Exactly solvable pieces for the SU(6) Heisenberg model on the deltoidal trihexagonal lattice with centred squares, J = (1, 1, 1, 1, 1)

SU(6) spins, each with six colours, sit on the infinite deltoidal trihexagonal lattice with centred squares. Its 2D cell has twelve sites (A, B1 to B3, C1, C2, D1 to D6), and B1(−1,1) is B1 shifted by (−1,1) cells. Each cell's 36 bonds form five symmetry classes:
class 1, J₁ = 1: A–B1, A–B1(−1,1), A–B2, A–B2(0,1), A–B3, A–B3(−1,0) (making a connected net)
class 2, J₂ = 1: B1–C1, B1–C2, B2–C1, B2–C2(−1,0), B3–C1(0,1), B3–C2 (making a connected net)
class 3, J₃ = 1: B1–D1, B1–D2, B1–D3, B1–D5, B2–D1, B2–D2(−1,0), B2–D4(−1,0), B2–D6(0,−1), B3–D3(0,1), B3–D4, B3–D5, B3–D6 (spokes, making a connected net)
class 4, J₄ = 1: C1–D1, C1–D3, C1–D6(0,−1), C2–D2, C2–D4, C2–D5 (spokes, making three-arm stars)
class 5, J₅ = 1: A–D1, A–D2(−1,1), A–D3(−1,1), A–D4(−1,0), A–D5, A–D6 (spokes, making six-arm stars)
H = Σ J Pᵢⱼ counts each bond once, and Pᵢⱼ swaps two sites' colours. Bound the ground-state energy per site, e.

Decimal bounds are rounded outwards (lower ones down, upper ones up). Gaps and percentages come from the printed numbers.

Let pₖ be the mean of ⟨P⟩ over class k. The classes have 1/2, 1/2, 1, 1/2 and 1/2 bonds per site, so e = (1/2)p₁ + (1/2)p₂ + p₃ + (1/2)p₄ + (1/2)p₅. An operator inequality on a small piece, averaged over its symmetry copies, constrains p₁, p₂, p₃, p₄ and p₅ in any state. Minimizing e under such constraints gives a lower bound. A piece's sites are numbered as listed. The sum C of all swaps within a set equals Σ (column − row) over the boxes of its Young diagram, which has at most six rows, and subsets' diagrams combine by the Littlewood–Richardson rule. Diagrams are given by row lengths, in the order of the C terms.

Single bonds allow −1 ≤ p₁, p₂, p₃, p₄, p₅ ≤ 1, so e ≥ −3, with the optimum p = (−1, −1, −1, −1, −1).

Stars.
(a) On the six-arm star {A, D1, D5, D6, D4(−1,0), D2(−1,1), D3(−1,1)}, P₁₂+P₁₃+P₁₄+P₁₅+P₁₆+P₁₇ = C(1…7) − C(2…7) has minimum −5, at [2,1⁵] [2,1⁴] (C = −14, −9), and next −4, for example at [2,2,1³] [2,2,1,1] (C = −9, −5). Its six bonds of class 5 give 6p₅ ≥ −5, which the last optimum's −6 violates.
(b) On the eight-arm star {B1, A, C1, C2, D1, D2, D3, D5, A(1,−1)}, P₁₂+P₁₃+P₁₄+P₁₅+P₁₆+P₁₇+P₁₈+P₁₉ = C(1…9) − C(2…9) has minimum −5, at [2³,1³] [2³,1,1] (C = −15, −10), [3,2,1⁴] [3,2,1³] (C = −12, −7) and [4,1⁵] [4,1⁴] (C = −9, −4), and next −4. Its bonds 1–2, 1–9 (class 1), 1–3, 1–4 (class 2) and 1–5, 1–6, 1–7, 1–8 (class 3) give 2p₁ + 2p₂ + 4p₃ ≥ −5, which the last optimum's −8 violates.
By p₄ ≥ −1, (a) and (b), e = (1/2)p₄ + (1/12)(6p₅) + (1/4)(2p₁ + 2p₂ + 4p₃) ≥ −1/2 − 5/12 − 5/4 = −13/6, now at p = (0, −1/2, −1, −1, −5/6).

Simplices gain nothing, as p = (0, −1/2, −1, −1, −5/6) still satisfies both inequalities kept for these pieces: p₁ + p₃ + p₅ ≥ −3, from equal weights on the triangle {A, B2, D1}; and p₂ + p₃ + p₄ ≥ −3, from equal weights on the triangle {B2, C1, D1}.

Complete multipartite pieces gain nothing, as p = (0, −1/2, −1, −1, −5/6) still satisfies all 8 inequalities kept for these pieces, which aren't listed here.

Pieces with weighted inner bonds.
(c) On the triangle {D1, A, B1}, 2(P₁₂+P₁₃) − P₂₃ = 2C(1…3) − 3C(2,3) has minimum −3, at [1³] [1,1] (C = −3, −1) and [2,1] [2] (C = 0, 1), and next 3, for example at [2,1] [1,1] (C = 0, −1). Its bonds 2–3 (class 1), 1–3 (class 3) and 1–2 (class 5), counted with their weights, give −p₁ + 2p₃ + 2p₅ ≥ −3, which the last optimum's −11/3 violates.
(d) The triangle {D1, B1, C1} has the levels of (c). Its bonds 2–3 (class 2), 1–2 (class 3) and 1–3 (class 4), counted with their weights, give −p₂ + 2p₃ + 2p₄ ≥ −3, which the last optimum's −7/2 violates.
The new optimum also rests on pieces of an earlier kind.
(e) The six-arm star {C1, B1, B2, D1, D3, B3(0,−1), D6(0,−1)} has the levels of (a). Its bonds 1–2, 1–3, 1–6 (class 2) and 1–4, 1–5, 1–7 (class 4) give 3p₂ + 3p₄ ≥ −5, which the last optimum's −9/2 satisfies.
(f) On the twelve-arm star {A, B1, B2, B3, D1, D5, D6, B2(0,1), B3(−1,0), D4(−1,0), B1(−1,1), D2(−1,1), D3(−1,1)}, P₁₂+P₁₃+P₁₄+P₁₅+P₁₆+P₁₇+P₁₈+P₁₉+P₁,₁₀+P₁,₁₁+P₁,₁₂+P₁,₁₃ = C(1…13) − C(2…13) has minimum −5, at [3,3,2³,1] [3,3,2³] (C = −17, −12), [3³,2,1,1] [3³,2,1] (C = −14, −9), [4,2⁴,1] [4,2⁴] (C = −15, −10) and others, and next −4. Its six class-1 and six class-5 bonds give 6p₁ + 6p₅ ≥ −5, which the last optimum's −5 just meets.
By (e), (b), (f), (c) and (d), e = (1/10)(3p₂ + 3p₄) + (3/20)(2p₁ + 2p₂ + 4p₃) + (1/20)(6p₁ + 6p₅) + (1/10)(−p₁ + 2p₃ + 2p₅) + (1/10)(−p₂ + 2p₃ + 2p₄) ≥ −1/2 − 3/4 − 1/4 − 3/10 − 3/10 = −21/10, now at p = (−11/90, −61/90, −17/20, −89/90, −32/45).

Trial states give upper bounds.
A group of n sites, antisymmetrized in n colours, has P = −1 inside. Between groups of n and m sites with s colours in common, ⟨P⟩ = s/(nm).
Colour {A, B1, D1, D5} with 1,2,3,4, {B2, C2(−1,0), D2(−1,0), D4(−1,0)} with 2,4,5,6 and {B3, D6, C1(0,1), D3(0,1)} with 1,3,5,6, and repeat in every cell. Then p₁ = (−1 + 4 × 1/8 + 1/4)/6 = −1/24, p₂ = (2 × (−1) + 4 × 1/8)/6 = −1/4, p₃ = (6 × (−1) + 6 × 1/8)/12 = −7/16, p₄ = (4 × (−1) + 2 × 1/8)/6 = −5/8 and p₅ = (2 × (−1) + 4 × 1/8)/6 = −1/4, so e ≤ −49/48 < −1.0208.
Colour {A, B1, B2, C1, D1, D3} with 1,2,3,4,5,6 and {B3, C2, D2, D4, D5, D6} with 1,2,3,4,5,6, and repeat in every cell. Then p₁ = (2 × (−1) + 4 × 1/6)/6 = −2/9, p₂ = (3 × (−1) + 3 × 1/6)/6 = −5/12, p₃ = (6 × (−1) + 6 × 1/6)/12 = −5/12, p₄ = (5 × (−1) + 1/6)/6 = −29/36 and p₅ = (−1 + 5 × 1/6)/6 = −1/36, so e ≤ −83/72 < −1.1527.
Random colours have e = 1/2, and the second state gains 119/72 on that.

Each row keeps the pieces above it, except in the last column. Gaps run from the exact fractions above to the −83/72 of the second state, relative to that gain.
pieces added | inequalities kept for these pieces (the strongest for each left side) | e ≥ | gap | e ≥ from these and single bonds
single bonds | 10 | −3.0000 | 112% | −3.0000
stars | 37 | −2.1667 | 61% | −2.1667
simplices | 2 | −2.1667 | 61% | −3.0000
complete multipartite pieces | 8 | −2.1667 | 61% | −3.0000
pieces with weighted inner bonds | 180 | −2.1000 | 57% | −3.0000
Of the inequalities kept in all rows together, 219 aren't printed above, as no bound in the table needs them.

So −2.1000 ≤ e ≤ −1.1527. The second state leaves slack 4/3 in (e), 37/18 in (b), 7/2 in (f), 7/3 in (c) and 35/36 in (d). Multiplied by 1/10, 3/20, 1/20, 1/10 and 1/10, that is 14%, 33%, 18%, 25% and 10% of the gap of 341/360. With e ≤ −83/72, single bonds and the lettered inequalities force p₂ ≤ 0.686; p₃ ≤ 0.098; p₄ ≤ 0.987; p₅ ≥ −0.834.

Varying J₂ alone needs no new inequality. The bound is then a broken line:
J₂ | optimal p | e ≥
0 to 7/4 | (−11/90, −61/90, −17/20, −89/90, −32/45) | −317/180 − (61/180)J₂
7/4 to 2 | (−1/24, −1, −35/48, −2/3, −19/24) | −71/48 − (1/2)J₂